Lowest level of a polyomino of 18 squares with hard, attractive and free walls

· · · · · A ·
· B C · · D E
· F G H I J K
L M N O P Q ·
R · · · · · ·

In the union of these 18 unit squares, a particle has the energy ∫|∇ψ|² + ∮αψ², so that ∂ψ/∂n + αψ = 0 on the boundary. Here α = 0 (free, or Neumann) along the right of R and the top of A; α = −1 along the left of BF, the right of C and the right of Q; and α = ∞ (hard, ψ = 0) on every other wall. Bound the lowest eigenvalue λ, in the continuum, and decide its sign. Also bound s = ∫ψ² over the walls with α = −1, for the normalized ground state.

Bounds are rounded outwards (lower ones down, upper ones up). Gaps and the bounds on s come from the printed numbers.

Along a straight run of squares, the energy per unit probability is at least the lowest level of an interval with the same length and end coefficients.

direction | runs | length | α at the ends | level ≥
along x | A | 1 | ∞, ∞ | 9.869
along x | BC | 2 | −1, −1 | −1.440
along x | DE | 2 | ∞, ∞ | 2.467
along x | FGHIJK, LMNOPQ | 6 | −1, ∞ | −1.000
along x | R | 1 | 0, ∞ | 2.467
along y | ADJQ | 4 | 0, ∞ | 0.154
along y | BFM, CGN | 3 | ∞, ∞ | 1.096
along y | EK, HO, IP, LR | 2 | ∞, ∞ | 2.467

No square's two runs are cheaper than J's, so slicing gives λ ≥ −0.846.

From above, try a piecewise bilinear ψ with these corner values:

 ·  ·  ·  ·  ·  0  0  ·
 ·  0  0  0  ·  0  0  0
 · 18  7  0  0  0  0  0
 0  0  6  3  1  0  0  0
 0  0  0  0  0  0  0  ·
 0  0  ·  ·  ·  ·  ·  ·

Summed over A to R, ∫|∇ψ|² = (0 + 1240 + 196 + 0 + 0 + 868 + 172 + 34 + 4 + 0 + 0 + 0 + 144 + 144 + 34 + 4 + 0 + 0)/6 = 1420/3 and ∫ψ² = (0 + 1996 + 196 + 0 + 0 + 2524 + 658 + 52 + 4 + 0 + 0 + 0 + 144 + 252 + 52 + 4 + 0 + 0)/36 = 2941/18. The integral of ψ² is 216 where α = −1. So λ ≤ 4632/2941 ≤ 1.575.

Hersch's method gives each shared edge its own number p, and adds p∫ψ² over that edge to the energy on one side and −p∫ψ² on the other, which changes nothing in total. Each square then separates into intervals with these Robin coefficients at their ends (α at walls), and λ is at least the lowest square's level. The table gives each interval's two coefficients and its ground state, with rounded constants and coordinates measured within the square, and adds up the exact levels, each rounded down.

square | x ends: ground state | y ends: ground state | level ≥
A | (∞, ∞): sin(πx) | (−3, 0): cosh(3.01(1−y)) | 9.869 − 9.088 = 0.781
B | (−1, 0.9): cosh(1.02(1−x) + 1.4) | (−0.5, ∞): sin(1.17(1−y)) | −1.033 + 1.358 = 0.325
C | (−0.9, −1): cosh(1.50x − 0.69) | (0.1, ∞): sin(1.63(1−y)) | −2.248 + 2.663 = 0.415
D | (∞, 1.1): sin(2.06x) | (−1.9, 3): sinh(1.88(1−y) + 0.74) | 4.247 − 3.534 = 0.713
E | (−1.1, ∞): sinh(0.553(1−x)) | (−0.7, ∞): sin(0.921(1−y)) | −0.307 + 0.847 = 0.540
F | (−1, 0.6): cosh(1.07(1−x) + 0.64) | (1.5, 0.5): cos(1.25y − 0.87) | −1.142 + 1.572 = 0.430
G | (−0.6, 1.7): sin(0.242(1−x) + 0.14) | (0.5, −0.1): cos(0.555y − 0.73) | 0.058 + 0.308 = 0.366
H | (−1.7, 1.3): cosh(1.72(1−x) + 0.99) | (0.6, ∞): sin(1.88(1−y)) | −2.942 + 3.533 = 0.591
I | (−1.3, 0.8): cosh(1.35(1−x) + 0.68) | (−0.1, ∞): sin(1.50(1−y)) | −1.811 + 2.263 = 0.452
J | (−0.8, 1.9): sinh(0.556(1−x) + 0.30) | (−0.3, 1.9): sin(0.813(1−y) + 0.40) | −0.309 + 0.660 = 0.351
K | (−1.9, ∞): sinh(1.80(1−x)) | (∞, 0.7): sin(1.92y) | −3.236 + 3.687 = 0.451
L | (∞, −2.1): sinh(2.03x) | (1.6, ∞): sin(2.20(1−y)) | −4.116 + 4.838 = 0.722
M | (2.1, 0.9): cos(1.49x − 0.95) | (∞, −1.5): sinh(1.29y) | 2.233 − 1.659 = 0.574
N | (−0.9, 0.9): exp(−0.9x) | (∞, −0.5): sin(1.17y) | −0.810 + 1.358 = 0.548
O | (−0.9, 1.5): sinh(0.793(1−x) + 0.59) | (∞, −0.6): sin(1.05y) | −0.630 + 1.108 = 0.478
P | (−1.5, 1.2): cosh(1.52(1−x) + 1.1) | (∞, 0.1): sin(1.63y) | −2.302 + 2.663 = 0.361
Q | (−1.2, −1): cosh(1.64(1−x) − 0.71) | (∞, 0.3): sin(1.74y) | −2.691 + 3.032 = 0.341
R | (∞, 0): sin(πx/2) | (∞, −1.6): sinh(1.43y) | 2.467 − 2.031 = 0.436

Hence λ ≥ 0.325, set by B. Subdividing tightens this. Each row below uses the optimal p on its grid for the lower bound, and Rayleigh–Ritz with piecewise biquadratic functions for the upper one. The best trial state's kinetic energy is 2.40. Graded parts grow as 1:3:5:… from both ends.

parts per side | numbers p | functions | lower | upper | gap/kinetic energy | time
1 | 23 | 54 | 0.416 | 0.931 | 21% | 10 ms
2 equal | 118 | 256 | 0.510 | 0.847 | 14% | 20 ms
4 graded | 524 | 1092 | 0.619 | 0.775 | 6.5% | 70 ms
8 graded | 2200 | 4492 | 0.677 | 0.746 | 2.9% | 0.3 s
16 graded | 9008 | 18204 | 0.705 | 0.735 | 1.3% | 1.0 s

The attraction is too weak to pull λ below zero, which the printed certificate is the first to prove.

If α = −1 is changed to β, the old ground state shows that the new level is at most 0.735 + (β + 1)s.

β | lower | upper | hence
−1.5 | −0.387 | −0.344 | s ≤ 2.25
−1.1 | 0.520 | 0.562 | s ≤ 2.15
−0.9 | 0.855 | 0.896 | s ≥ 1.20
−0.5 | 1.331 | 1.370 | s ≥ 1.19

The best biquadratic trial state has s = 1.67, with 97.9% along the left of BF, 2.1% along the right of C and <0.1% along the right of Q.